Weighted cluster bounds for the Hubbard model of poly(2,5-cyclopentadienonylene vinylene)

An infinite chain of C7H4O units is modelled by one π orbital on each of the sites A, B, C, D, E, G, L (carbon); F (carbonyl oxygen). Each cell's bonds, with the far end's cell offset in brackets, are of six types:
  α: A–B, C–D, with t = 2.6
  β: E–F, with t = 2.6
  γ: G–L, with t = 2.6
  δ: A–E, D–E, with t = 2.2
  ζ: B–C, with t = 2.2
  θ: D–G, L–A(1), with t = 2.2
Coordination numbers are 3 for A, D and E, 2 for B, C, G and L, and 1 for F.

  H = −Σ_bonds t T_ij + Σ_sites [(U/2) q_i² + ε q_i],

with T_ij = Σ_σ (c†_iσ c_jσ + h.c.) and q_i = n_i − 1. Here U = 5; ε = 0 on A, B, C, D, E, G and L; ε = −2.4 on F. Energies are in eV. There is n = 1 electron per site, and e is the ground-state energy per site. How well do clusters of 2 to 7 sites, and stars, bound e from below?

Bounds are rounded outwards (lower ones down, upper ones up), and levels are rounded down unless marked “about”. Unless stated otherwise, gaps and percentages come from the printed numbers.

Single bonds. Sharing each site's terms equally among its bonds writes H − μ Σ q_i, with μ = −3, as a sum of two-site operators h.
  α, 2 per cell (1 = A, 2 = B): h = −2.6 T_12 + (5/6) q_1² + 1.25 q_2² + q_1 + 1.5 q_2. Its lowest level, with two electrons, is −4.2775.
  β, 1 per cell (1 = E, 2 = F): h = −2.6 T_12 + (5/6) q_1² + 2.5 q_2² + q_1 + 0.6 q_2. Its lowest level, with two electrons, is −3.8017.
  γ, 1 per cell (1 = G, 2 = L): h = −2.6 T_12 + 1.25(q_1² + q_2²) + 1.5(q_1 + q_2). Its lowest level, with two electrons, is −4.0982.
  δ, 2 per cell (1 = A, 2 = E): h = −2.2 T_12 + (5/6)(q_1² + q_2²) + (q_1 + q_2). Its lowest level, with two electrons, is −3.6449.
  ζ, 1 per cell (1 = B, 2 = C): h = −2.2 T_12 + 1.25(q_1² + q_2²) + 1.5(q_1 + q_2). Its lowest level, with two electrons, is −3.3242.
  θ, 2 per cell (1 = D, 2 = G): h = −2.2 T_12 + (5/6) q_1² + 1.25 q_2² + q_1 + 1.5 q_2. Its lowest level, with two electrons, is −3.4973.
A cell has ⟨Σ q_i⟩ = 0, so e ≥ [2 × (−4.2775) − 3.8017 − 4.0982 + 2 × (−3.6449) − 3.3242 + 2 × (−3.4973)]/8 ≥ −4.2580.

Stars. Give each site its own terms, with μ = −0.5, and half of each of its bonds. Its neighbours then enter through a single orbital 2, with hopping ½√(Σt²).
  A and D: Σt² = 2.6² + 2 × 2.2², so h = −√4.11 T_12 + 2.5 q_1² + 0.5 q_1, with lowest level −3.0090 at N = 2.
  B and C: Σt² = 2.6² + 2.2², so h = −√2.9 T_12 + 2.5 q_1² + 0.5 q_1, with lowest level −2.3949 at N = 2.
  E: Σt² = 2.6² + 2 × 2.2², so h = −√4.11 T_12 + 2.5 q_1² + 0.5 q_1, with lowest level −3.0090 at N = 2.
  F: Σt² = 2.6², so h = −1.3 T_12 + 2.5 q_1² − 1.9 q_1, with lowest level −1.8930 at N = 2.
  G and L: Σt² = 2.6² + 2.2², so h = −√2.9 T_12 + 2.5 q_1² + 0.5 q_1, with lowest level −2.3949 at N = 2.
So e ≥ [2 × (−3.0090) + 2 × (−2.3949) − 3.0090 − 1.8930 + 2 × (−2.3949)]/8 ≥ −2.5625.

Upper bounds come from trial states. Uncorrelated sites, filled at random so as to minimize just the on-site terms, have energy 0. A Hartree–Fock state (local spins up to 0.19, hardly any net spin) gives e ≤ −1.9566. Matrix-product states of bond dimension 16, 40 and 100 give e ≤ −2.0905, −2.1250 and −2.1290. A gap is the distance from a lower bound to −2.1290, relative to the energy 2.1290 gained over the uncorrelated sites.

Anderson's clusters. Averaging a ground state over the lattice's symmetries keeps its energy and gives equivalent terms equal means. The equivalent sites are A ~ D, B ~ C and G ~ L. So if a cluster operator h has the same total coefficient, for each type of term, as one cell of H − μ Σ q_i, then 8e = ⟨h⟩, which is at least the lowest level λ of h over all sectors of particle number and Sᶻ. Each bound has its own best μ, and a cluster's means refer to a mixture of the lowest states of h with the right density. Several clusters (I, II, …) may share h, and then their λ add. In equal sharing, each of them counts once for every symmetric copy that it has per cell. The table gives the lower bound on e when each total is shared equally, and when the shares are optimized. Sites are named by position, so B1 is site B of cell 1.
row | sites | shape | bonds | largest sector | equal weights | optimized | gap | seconds
(a) | A0 B0 E0; D0 G0 L0; A0 E0 F0; A0 B0 C0 | path; path; path; path | 1α 1δ; 1γ 1θ; 1β 1δ; 1α 1ζ | 9 | −2.9679 | −2.8254 | 33% | 0.2
(b) | A0 B0 C0; D0 G0 L0; A0 E0 F0 | path; path; path | 1α 1ζ; 1γ 1θ; 1β 1δ | 9 | −3.1439 | −2.9784 | 40% | 0.1
(c) | C0 D0 E0 G0; A0 D0 E0 F0; A0 B0 C0 D0; C0 D0 G0 L0 | star; star; path; path | 1α 1δ 1θ; 1β 2δ; 2α 1ζ; 1α 1γ 1θ | 36 | −2.6892 | −2.4562 | 15% | 0.6
(d) | C0 D0 E0 G0; A0 D0 E0 F0; A0 B0 C0 D0; D0 G0 L0 A1 | star; star; path; path | 1α 1δ 1θ; 1β 2δ; 2α 1ζ; 1γ 2θ | 36 | −2.6307 | −2.4433 | 15% | 0.5
(e) | C0 D0 E0 F0 G0; B0 C0 D0 G0 L0; A0 B0 C0 D0 E0 | tree; path; 5-ring | 1α 1β 1δ 1θ; 1α 1γ 1ζ 1θ; 2α 2δ 1ζ | 100 | −2.5580 | −2.4347 | 14% | 0.6
(f) | C0 D0 E0 G0 L0; A0 B0 C0 E0 F0; A0 B0 C0 D0 E0 | tree; path; 5-ring | 1α 1γ 1δ 1θ; 1α 1β 1δ 1ζ; 2α 2δ 1ζ | 100 | −2.5581 | −2.4311 | 14% | 0.8
(g) | C0 D0 E0 F0 G0 L0; A0 B0 C0 D0 E0 F0 | tree; 5-ring, one dangling site | 1α 1β 1γ 1δ 1θ; 2α 1β 2δ 1ζ | 400 | −2.4228 | −2.3417 | 10% | 1
(h) | B0 C0 D0 E0 G0 L0; A0 B0 C0 D0 E0 F0 | tree; 5-ring, one dangling site | 1α 1γ 1δ 1ζ 1θ; 2α 1β 2δ 1ζ | 400 | −2.5293 | −2.3128 | 8.6% | 1
(i) | B0 C0 D0 E0 F0 G0 L0; A0 B0 C0 D0 E0 F0 G0 | tree; 5-ring, two dangling sites | 1α 1β 1γ 1δ 1ζ 1θ; 2α 1β 2δ 1ζ 1θ | 1225 | −2.4196 | −2.2794 | 7.1% | 5
Optimized, (g) with 6 sites beats every equal-weight row.

Number the sites as listed, from 1. Row (b) has bonds α 12, ζ 23 in I, γ 23, θ 12 in II and β 23, δ 12 in III. Its optimized weights, at μ = −0.17, round to
  h on I = −5.2 T_12 − 2.2 T_23 + 1.73 q_1² + 5.05 q_2² − 0.05 q_3² + 0.36 q_1 + 0.39 q_2 − 0.05 q_3.
  h on II = −2.6 T_23 − 4.4 T_12 + 1.27 q_1² + 5.13 q_2² − 0.13 q_3² + 0.17 q_1 + 0.39 q_2 − 0.05 q_3.
  h on III = −2.6 T_23 − 4.4 T_12 + 2 q_1² + 2.5 q_2² + 2.5 q_3² − 2.23 q_3 − 0.19 q_1 + 0.17 q_2.
With 0, 1, 2, … electrons the lowest levels are about 6.03, −2.80, −8.390, −8.387, −8.387, −2.13, 7.43 on I; 5.76, −2.50, −7.523, −7.525, −7.525, −2.09, 6.78 on II; 9.25, 1.37, −5.21, −7.914, −7.914, −2.47, 4.75 on III. The proved minima give e ≥ [−8.3904 − 7.5255 − 7.9145]/8 = −2.9788. A separate certificate, not shown, has less rounded coefficients, and its own minima over all particle numbers give −2.9784.

Row (h) has bonds α 23, γ 56, δ 34, ζ 12, θ 35 in I and α 12 34, β 56, δ 15 45, ζ 23 in II. In its certificate, at μ = −0.46, h is the sum over rows of the coefficient times the average of the operators.
operators | equal share | mean at equal shares (uncertified) | optimized coefficient, rounded
T_ij on α bonds, total −5.2:
  I: T_23 | 1/2 | 0.87 | −3.5
  II: T_12, T_34 | 1/2 | 1.76 | −1.7
T_ij on δ bonds, total −4.4:
  I: T_34 | 1/2 | 1.14 | −1.09
  II: T_15, T_45 | 1/2 | 0.47 | −3.31
T_ij on ζ bonds, total −2.2:
  I: T_12 | 2/3 | 1.52 | −0.92
  II: T_23 | 1/3 | 0.44 | −1.28
q_i² on A and D, total 5:
  I: q_3² | 1/2 | 0.41 | 4.74
  II: q_1², q_4² | 1/2 | 0.33 | 0.26
q_i² on B and C, total 5:
  I: q_1² | 1/3 | 0.26 | 0.24
  I: q_2² | 1/3 | 0.33 | 2.35
  II: q_2², q_3² | 1/3 | 0.34 | 2.41
q_i² on E, total 2.5:
  I: q_4² | 2/3 | 0.25 | 0.13
  II: q_5² | 1/3 | 0.39 | 2.37
q_i² on G and L, total 5:
  I: q_5² | 1/2 | 0.39 | 4.22
  I: q_6² | 1/2 | 0.27 | 0.78
q_i on A and D, total 0.92:
  I: q_3 | 1/2 | −0.03 | 0.25
  II: q_1, q_4 | 1/2 | −0.03 | 0.67
q_i on B and C, total 0.92:
  I: q_1 | 1/3 | −0.01 | 0.22
  I: q_2 | 1/3 | −0.001 | 0.34
  II: q_2, q_3 | 1/3 | 0.03 | 0.36
q_i on E, total 0.46:
  I: q_4 | 2/3 | 0.02 | 0.27
  II: q_5 | 1/3 | −0.13 | 0.19
q_i on G and L, total 0.92:
  I: q_5 | 1/2 | −0.01 | 0.54
  I: q_6 | 1/2 | −0.04 | 0.38
The terms that leave no choice add −2.6 T_56 − 4.4 T_35 on I; −2.6 T_56 + 2.5 q_6² − 1.94 q_6 on II.
The levels are about 10.46, 0.67, −6.59, −9.11, −10.70, −10.830, −10.828, −10.31, −9.66, −7.34, −4.10, 3.93, 14.46 on I; 8.26, 1.83, −2.88, −5.42, −7.26, −7.52, −7.673, −7.672, −7.22, −5.01, −2.07, 1.61, 6.82 on II. The proved minima give e ≥ [−10.8296 − 7.6735]/8 ≥ −2.3129. A separate certificate with less rounded coefficients gives −2.3128. Equal weights let ⟨T_12⟩ in I exceed ⟨T_23⟩ in II by 1.08, and the optimum brings both to about 1.06.

Reweighting (h) gains 0.2165, or 54% of its gap at equal weights. By the unrounded bounds of separate runs, reweighting only T_ij gives 54% of that gain, only q_i² gives 17% and only q_i gives 3%. Reweighting all but T_ij gives 19%, all but q_i² gives 56% and all but q_i gives 99%.

The gap 0.1838 of (h) splits among the terms of H by the difference of their uncertified means:
term | coefficient per site | mean in the bound | in the best trial state | part of the gap
T_ij on α bonds | −0.65 | 1.3243 | 1.4418 | −0.076
T_ij on β bonds | −0.325 | 1.5096 | 1.6318 | −0.040
T_ij on δ bonds | −0.55 | 0.7481 | 0.5911 | 0.086
T_ij on ζ bonds | −0.275 | 1.0643 | 0.8001 | 0.073
T_ij on θ bonds | −0.55 | 1.1129 | 0.8167 | 0.163
q_i² on B and C | 0.625 | 0.3492 | 0.3377 | −0.007
q_i² on E | 0.3125 | 0.3810 | 0.3707 | −0.003
q_i² on G and L | 0.625 | 0.3567 | 0.3405 | −0.010
Four smaller terms, not listed, make up −0.002.

Result: −2.2794 ≤ e ≤ −2.1290 eV, a gap of 7.1%. The lower bound comes from row (i), by a separate certificate that is not shown. The best mean-field energy found, −1.9566, is too high by 0.1724 to 0.3228.